Delsarte–Yudin and Cohn–Woo three-point bounds for 23 axes on ℝP³ with the Riesz repulsion 1/r^(3/2)

N = 23 undirected axes in ℝ⁴ act as classical particles. Two at an angle θ have the distance r = sin θ. (As unit quaternions they are orientations of a rigid body, and θ is half the rotation angle.) The energy E sums 1/r^(3/2) over all 253 pairs, and E₀ is its minimum.

Bounds are rounded outwards (lower ones down, upper ones up). The percentages that pairs and triples leave or close come from the printed bounds.

With t = cos²θ, a pair has f(t) = 1/(1 − t)^(3/4). The zonal polynomials of ℝP³ are P₁ = (4t − 1)/3, P₂ = (16t² − 12t + 1)/5, P₃ = (64t³ − 80t² + 24t − 1)/7, P₄ = (256t⁴ − 448t³ + 240t² − 40t + 1)/9, … By the addition theorem, each structure factor S_k = 1 + (2/23) Σ_pairs P_k(t) is a sum of squares. For h = Σ c_k P_k,
E = 264.5 c₀ − 11.5 h(1) + Σ_pairs (f − h) + 11.5 Σ_(k≥1) c_k S_k,
so E₀ ≥ 264.5 c₀ − 11.5 h(1) if h ≤ f and c₁, c₂, … ≥ 0.

Where should h touch f? The uniform moments are ⟨t^j⟩ = 1/4, 1/8, 5/64, 7/128, … If S₁ to S_m vanished, a particle's 22 partners would have Σ t^j = 23⟨t^j⟩ − 1 = 19/4, 15/8, 51/64, 33/128, … up to j = m. Rule m, the Gauss or Radau quadrature for these sums, puts w partners at each root t of a polynomial. As f's derivatives are nonnegative, its Hermite interpolant there is an h ≤ f. Each has c_k ≥ 0, and proves E₀ ≥ 11.5 Σ w f. The last column is the rule's own 1 + Σ w P_(m+1)(t), which no real configuration can make negative. All entries are calculated from the unrounded t and w.
m | polynomial | t (w) | f(t) | lower bound | S_(m+1)
1 | 88t − 19 | 0.216 (22) | 1.200 | 303.6 | −2.7
2 | t(38t − 15) | 0 (9.97), 15/38 (12.03) | 1.000, 1.457 | 316.27 | −0.52
3 | 208t² − 96t + 3 | 0.034 (11.83), 0.428 (10.17) | 1.026, 1.520 | 317.368 | 2.4
At m = 4, the rule has a root outside (0, 1). Rule 3 has S₅ = 1.5, S₆ = −0.70, S₇ = 2.0, S₈ = 1.0, S₉ = 1.2. Imposing S_k ≥ 0 up to k = 16 gives 317.426.

For an explicit h of degree 3, round the nodes to 0.05, 0.05, 0.45, 0.45 (doubled where h is tangent). Calculated unrounded and shown to 5 decimals, f's divided differences are
order 0: 1.03922, 1.03922, 1.56577, 1.56577
order 1: 0.82044, 1.31638, 2.13514
order 2: 1.23985, 2.04691
order 3: 2.01765
h = 1.03922 + 0.82044(t − 0.05) + 1.23985(t − 0.05)² + 2.01765(t − 0.05)²(t − 0.45)
= 0.99903 + 0.79229t + 0.13014t² + 2.01765t³
= 1.371 + 1.51862 P₁ + 0.82882 P₂ + 0.22068 P₃.
Here f − h = (t − 0.05)²(t − 0.45)² f⁽⁴⁾(ξ)/24 ≥ 0, h(1) = 3.9391 and E₀ ≥ 317.32.

Could real particles follow rule 3? Call its shells A, B. The polynomials ℓ_a = Σ ℓ_ak P_k that are 1 on shell a and 0 on the others are 0.4512 − 1.903 P₁, 0.5488 + 1.903 P₁. Sums of their products would be uniform averages, so a pair in shell c, at t, would carry 23 Σ ℓ_ak ℓ_bk P_k(t)/n_k − ℓ_a(1)δ_bc − ℓ_b(1)δ_ac triangles with the other sides a and b, where n_k = 1, 9 counts harmonics. The table uses the unrounded t and ℓ.
ab on c | Gram determinant (best signs) | count
AA on A | 0.911 | 4.917
AB on A | 0.549 | 5.912
BB on A | 0.268 | 4.258
AA on B | 0.549 | 6.877
AB on B | 0.268 | 4.953
BB on B | 0.276 | 4.218
The counts aren't all integers.

For three distinct particles x, y, z let u = x·y, v = x·z, p = y·z − uv and q = (1 − u²)(1 − v²). The zonal polynomials of the azimuths about x become Q₀ = 1, Q₁ = p, Q₂ = (3p² − q)/2, Q₃ = (5p³ − 3pq)/2, Q₄ = (35p⁴ − 30p²q + 3q²)/8, Q₅ = (63p⁵ − 70p³q + 15pq²)/8, … Averaged over triples, for i, j of the parity of k, M_k[i, j] = 21⟨u^i v^j Q_k⟩ + ⟨u^(i+j) (1 − u²)^k⟩ is positive semidefinite, by the same addition theorem, and the Gram determinant requires q ≥ p². A semidefinite program adds this up to total degree D, and interval arithmetic verifies its bound.
D | moments | nearest shells t (w) with w > 0.06, uncertified | lower bound | seconds
12 | 33 | 0 (5.7), 0.08 (6.5), 0.43 (9.8) | no gain | 0.2
16 | 63 | 0 (4.2), 0.04 (5.7), 0.15 (2.5), 0.43 (9.6) | 317.467 | 1.7
20 | 107 | 3×10⁻⁵ (5.5), 0.04 (4.1), 0.13 (2.6), 0.37 (2.9), 0.45 (7) | 317.503 | 6.6
24 | 168 | …, 0.02 (4.8), 0.13 (3), 0.28 (1), 0.42 (6.2), 0.47 (2.8) | 317.521 | 17

The best of 1000 numerical descents has, numerically, 10 kinds of site, with t from 2×10⁻⁵ to 0.564. Its verified energy gives 317.521 ≤ E₀ ≤ 317.669. Random positions average 385.96, so the correlation energy (the amount that the upper bound saves) is 68.29. Pairs alone leave 0.36% of the correlation energy. Triples close 0% of that at D = 12, 16.9% at D = 16, 31.7% at D = 20 and 39.1% at D = 24, leaving 0.22%.

At D = 20 the gain over pairs (uncertified) falls to 58% without M₁, 57% without M₂ and 70% without M₃. It stays above 95% without any one of q ≥ p², M₀, M₄ and M₅. These tests don't cover the other constraints. At D = 24, S₁ to S₇ are 0, 0, 0.0024, 2.5, 0.88, 0.33, 0.94 in the relaxed optimum (where 0 means under 10⁻⁴) and 2.5×10⁻⁵, 0.0028, 0.024, 2.5, 0.81, 0.41, 1.0 in the trial. On the trial, the certificate's slack comes from penalized triangles (34%), M₂ (18%), M₃ (14%), M₀ (12%), M₄ (10%), M₁ (6%) and smaller terms (6%). No pair's slack can exceed the gap, so interval bounds on it show that a ground state has every r ≥ 0.31.